Proving Temple's hypothesis for ¹A₁′, ³E′ and ¹E′ in He₃H₂⁶⁺ (trigonal bipyramid, R = 1.5 bohr)

Two electrons move in the continuum around fixed nuclei: H(1) and H(2) are the poles of a trigonal bipyramid with every edge R, and He(1), He(2) and He(3) go round its equator, where R = 1.5. In atomic units Ĥ = h₁ + h₂ + 1/r₁₂, with h = −∇²/2 − 1/r_H(1) − 1/r_H(2) − 2/r_He(1) − 2/r_He(2) − 2/r_He(3). Energies omit the nuclear repulsion, 6·2/1.5 + 3·4/1.5 + 1/2.449 ≈ 16.408. The point group is D3h, with H(1) at (0, 0, 1.22) and He(1) at (0.87, 0, 0) and the others placed by symmetry. In each of the sectors ¹A₁′ (totally symmetric), ³E′ (transforming like x) and ¹E′, the levels are E₀ ≤ E₁ ≤ …, with each multiplet counted once. How much repulsion must a bound on E₁ keep for Temple's inequality to bound E₀?

Bounds are rounded outwards (lower ones and ρ down, upper ones up). Gaps and widths come from the printed numbers, and the gaps are rounded up.

For a normalized ψ of K symmetrized correlated Gaussians, λ = ⟨Ĥ⟩ is an upper bound and r = (Ĥ − λ)ψ is the residual. If λ < ρ ≤ E₁, then (Ĥ − E₀)(Ĥ − ρ) ≥ 0, which gives Temple's E₀ ≥ λ − ‖r‖²/(ρ − λ). Even with half its kinetic energy, h is certified to stay above −9. So with T the electrons' kinetic energy and any s > 0, Ĥ + c ≥ (T + s)/2 for c = 18 + s/2. Dividing the product by Ĥ + c discounts the residual's short wavelengths, and gives the weighted bound E₀ ≥ λ − μ(ρ + c)/(ρ − λ) for a certified μ ≥ 2⟨r|(T + s)⁻¹|r⟩. Both norms are rounded up far enough to cover the rounding of λ.

The states of h below −1.45 are counted by the eigenvalues above 1 of its Birman–Schwinger kernel. Expanding that in 1925 Sturmians, with a bound on the rest, shows that eigenvalue number 30 is at most 0.976, so there are only 29: 6×a₁′ + 6×e′ + 4×a₂″ + 3×e″ + a₂′. Gaussian orbitals |i⟩ approximate those, and 2×a₁′ + e′ + e″ more, marked °, allow for correlation. Bounds on their residuals prove h ≥ Σ eᵢ|i⟩⟨i| − 1.45(1 − P), where P projects on all 35. These are the main ones used below, with their radius about the centre of charge, their mean inverse distance from each kind of centre (which shows where they sit) and their e:

orbital | √⟨r²⟩ | ⟨1/r_H(1)⟩ | ⟨1/r_He(1)⟩ | e
1a₁′ | 0.928 | 0.76 | 1.17 | −6.787
1e′ | 1.13 | 0.66 | 1.22 | −5.416
2a₁′ | 1.59 | 1.02 | 0.71 | −3.623
3a₁′ | 1.8 | 0.56 | 0.70 | −3.310
2e′ | 1.6 | 0.56 | 0.76 | −3.231
3e′ | 2.3 | 0.45 | 0.56 | −2.592
4a₁′ | 2.4 | 0.45 | 0.58 | −2.090
5e′ | 3.1 | 0.37 | 0.43 | −1.844
6e′ | 3.9 | 0.30 | 0.35 | −1.561
7e′° | 2.3 | 0.53 | 0.91 | −0.914

Without repulsion a configuration has its bare energy, the sum of its e. A state with an electron outside P is only known to lie above −6.787 − 1.45 = −8.237, a ceiling on every bound from these orbitals. Bazley's projection restores part of the repulsion: by Cauchy–Schwarz, 1/r₁₂ is at least the operator that is (Q r₁₂ Q)⁻¹ on a set Q of configurations and 0 elsewhere, so that replacement lowers every level. A bound is set either by an eigenvalue of the matrix inside Q or by something left outside. Q starts from the lowest two configurations. Each later step adds the lowest one outside if that holds the bound down, and otherwise the one that gains most at that step. The first few give a certificate: with their bare energies D on a diagonal and a rounded matrix M ≥ Q r₁₂ Q, completing squares in D + M⁻¹ − x leaves as many negative ones as there are eigenvalues below x. That is done with the exact M⁻¹ and shown rounded, without terms under 0.0005, and rounding M and x can leave it a little below the table's row for the same configurations. The conclusions use each table's last row, and not these short certificates. Each table also shows how far below λ the two bounds on E₀ fall with that ρ, rounded up.

¹A₁′ has 8·9/2 (a₁′⊗a₁′) + 7·8/2 (e′⊗e′) + 4·5/2 (a₂″⊗a₂″) + 4·5/2 (e″⊗e″) + 1·2/2 (a₂′⊗a₂′) = 85 configurations. With K = 64 (45 s), λ = −12.591644, ‖r‖² = 0.310, s = 5, c = 20.5 and μ = 4.83×10⁻⁵.

added to Q | its bare energy | ρ set by | ρ | ρ − λ | Temple gap | weighted gap
nothing |  | (1e′)² | −10.832 | 1.759644 | 0.177 | 0.000266
(1a₁′)² | −6.787 − 6.787 = −13.574 | (1e′)² | −10.832 | 1.759644 | 0.177 | 0.000266
(1e′)² | −5.416 − 5.416 = −10.832 | 1a₁′ 2a₁′ | −10.410 | 2.181644 | 0.143 | 0.000224
1a₁′ 2a₁′ | −6.787 − 3.623 = −10.410 | 1a₁′ 3a₁′ | −10.097 | 2.494644 | 0.125 | 0.000202
1a₁′ 3a₁′ | −6.787 − 3.310 = −10.097 | Q's matrix | −10.005 | 2.586644 | 0.120 | 0.000196
1e′ 3e′ | −5.416 − 2.592 = −8.008 | Q's matrix | −9.992 | 2.599644 | 0.120 | 0.000196
1e′ 2e′ | −5.416 − 3.231 = −8.647 | Q's matrix | −9.983 | 2.608644 | 0.119 | 0.000195
all 85 |  | Q's matrix | −9.921 | 2.670644 | 0.117 | 0.000192

Dropping the repulsion already gives ρ > λ. For the first three, with x = −10.005:

rows of M | rows of M⁻¹, to four decimals | diagonal of D + M⁻¹ − x
1.210  −0.329  −0.108 | 0.8972  0.2362  0.0738 | −2.6718
−0.329  1.289  −0.125 | 0.2362  0.8435  0.0764 | 0.0165
−0.108  −0.125  1.713 | 0.0738  0.0764  0.5940 | 0.1890

The quadratic form is about −2.672(v₁ − 0.088v₂ − 0.028v₃)² + 0.191(v₃ + 0.434v₂)² + 0.0013v₂². Outside Q nothing is below 1a₁′ 3a₁′ at −10.097, so E₁ ≥ −10.097.

³E′ has 8·7 (a₁′⊗e′) + 7·6/2 (e′⊗e′) + 7·1 (e′⊗a₂′) + 4·4 (a₂″⊗e″) + 4·3/2 (e″⊗e″) = 106 configurations. With K = 64 (46 s), λ = −11.506449, ‖r‖² = 0.424, s = 5, c = 20.5 and μ = 0.000122.

added to Q | its bare energy | ρ set by | ρ | ρ − λ | Temple gap | weighted gap
nothing |  | 1a₁′ 2e′ | −10.018 | 1.488449 | 0.285 | 0.000860
1a₁′ 1e′ | −6.787 − 5.416 = −12.203 | 1a₁′ 2e′ | −10.018 | 1.488449 | 0.285 | 0.000860
1a₁′ 2e′ | −6.787 − 3.231 = −10.018 | Q's matrix | −9.452 | 2.054449 | 0.207 | 0.000657
1a₁′ 5e′ | −6.787 − 1.844 = −8.631 | Q's matrix | −9.441 | 2.065449 | 0.206 | 0.000654
1a₁′ 7e′° | −6.787 − 0.914 = −7.701 | Q's matrix | −9.432 | 2.074449 | 0.205 | 0.000651
3a₁′ 2e′ | −3.310 − 3.231 = −6.541 | Q's matrix | −9.429 | 2.077449 | 0.205 | 0.000651
1e′ 4a₁′ | −5.416 − 2.090 = −7.506 | Q's matrix | −9.426 | 2.080449 | 0.204 | 0.000650
all 106 |  | Q's matrix | −9.409 | 2.097449 | 0.203 | 0.000646

Dropping the repulsion already gives ρ > λ. For the first three, with x = −9.442:

rows of M | rows of M⁻¹, to four decimals | diagonal of D + M⁻¹ − x
1.583  −0.055  −0.030 | 0.6326  0.0216  0.0090 | −2.1284
−0.055  1.770  −0.381 | 0.0216  0.5814  0.0733 | 0.0054
−0.030  −0.381  3.032 | 0.0090  0.0733  0.3391 | 1.1501

The quadratic form is about −2.128(v₁ − 0.010v₂ − 0.004v₃)² + 1.150(v₃ + 0.064v₂)² + 0.0010v₂². Outside Q nothing is below 1a₁′ 3e′ at −9.379, so E₁ ≥ −9.442, against the table's −9.441.

¹E′ has 8·7 (a₁′⊗e′) + 7·8/2 (e′⊗e′) + 7·1 (e′⊗a₂′) + 4·4 (a₂″⊗e″) + 4·5/2 (e″⊗e″) = 117 configurations. With K = 64 (45 s), λ = −11.13812, ‖r‖² = 0.515, s = 5, c = 20.5 and μ = 0.000217.

added to Q | its bare energy | ρ set by | ρ | ρ − λ | Temple gap | weighted gap
nothing |  | (1e′)² | −10.832 | 0.30612 | 1.69 | 0.00686
1a₁′ 1e′ | −6.787 − 5.416 = −12.203 | (1e′)² | −10.832 | 0.30612 | 1.69 | 0.00686
(1e′)² | −5.416 − 5.416 = −10.832 | Q's matrix | −10.091 | 1.04712 | 0.492 | 0.00216
1e′ 3e′ | −5.416 − 2.592 = −8.008 | Q's matrix | −10.076 | 1.06212 | 0.485 | 0.00213
1e′ 2a₁′ | −5.416 − 3.623 = −9.039 | Q's matrix | −10.072 | 1.06612 | 0.484 | 0.00213
3a₁′ 2e′ | −3.310 − 3.231 = −6.541 | Q's matrix | −10.068 | 1.07012 | 0.482 | 0.00212
1e′ 6e′ | −5.416 − 1.561 = −6.977 | Q's matrix | −10.064 | 1.07412 | 0.480 | 0.00211
all 117 |  | Q's matrix | −10.020 | 1.11812 | 0.461 | 0.00204

Dropping the repulsion already gives ρ > λ. For the first three, with x = −10.077:

rows of M | rows of M⁻¹, to four decimals | diagonal of D + M⁻¹ − x
1.117  −0.270  0.026 | 0.9373  0.1752  0.0115 | −1.1887
−0.270  1.464  −0.296 | 0.1752  0.7333  0.0889 | −0.0217
0.026  −0.296  2.391 | 0.0115  0.0889  0.4291 | 2.4981

The quadratic form is about 2.498(v₃ + 0.005v₁ + 0.036v₂)² − 1.189(v₁ − 0.147v₂)² + 0.0009v₂². Outside Q nothing is below 1a₁′ 2e′ at −10.018, so E₁ ≥ −10.077, against the table's −10.076.

Below, E₀ is enclosed by λ and the smallest gap. Separate Ritz calculations bound E₁ from above. The width of E₀'s enclosure is given relative to the ionization energy (the ion's ground energy, from a separate trial function, less this level's upper bound: −6.786 + 12.591 = 5.805 for ¹A₁′, −6.786 + 11.506 = 4.720 for ³E′, −6.786 + 11.138 = 4.352 for ¹E′).

sector | leading configurations of E₀ → E₁ (uncertified) | E₀ | width | E₁ | E₁ − E₀
¹A₁′ | (1a₁′)² (97%) → (1e′)² (49%) | [−12.591836, −12.591644] | 0.0033% | [−9.921, −9.875] | [2.670, 2.717]
³E′ | 1a₁′ 1e′ (over 99%) → 1a₁′ 2e′ (98%) | [−11.507095, −11.506449] | 0.014% | [−9.409, −9.383] | [2.097, 2.125]
¹E′ | 1a₁′ 1e′ (93%) → (1e′)² (86%) | [−11.14016, −11.13812] | 0.047% | [−10.02, −9.949] | [1.118, 1.192]

The second Ritz value of ψ's Gaussians, −9.807 in ¹A₁′, −8.985 in ³E′ and −9.875 in ¹E′, is above E₁ and would be a false ρ. The lowest triplet is ³E′, as the same methods give ³A₂″ ≥ −10.727, ³A₂′ ≥ −10.184, ³A₁′ ≥ −9.803 and at least −9.364 in every other sector.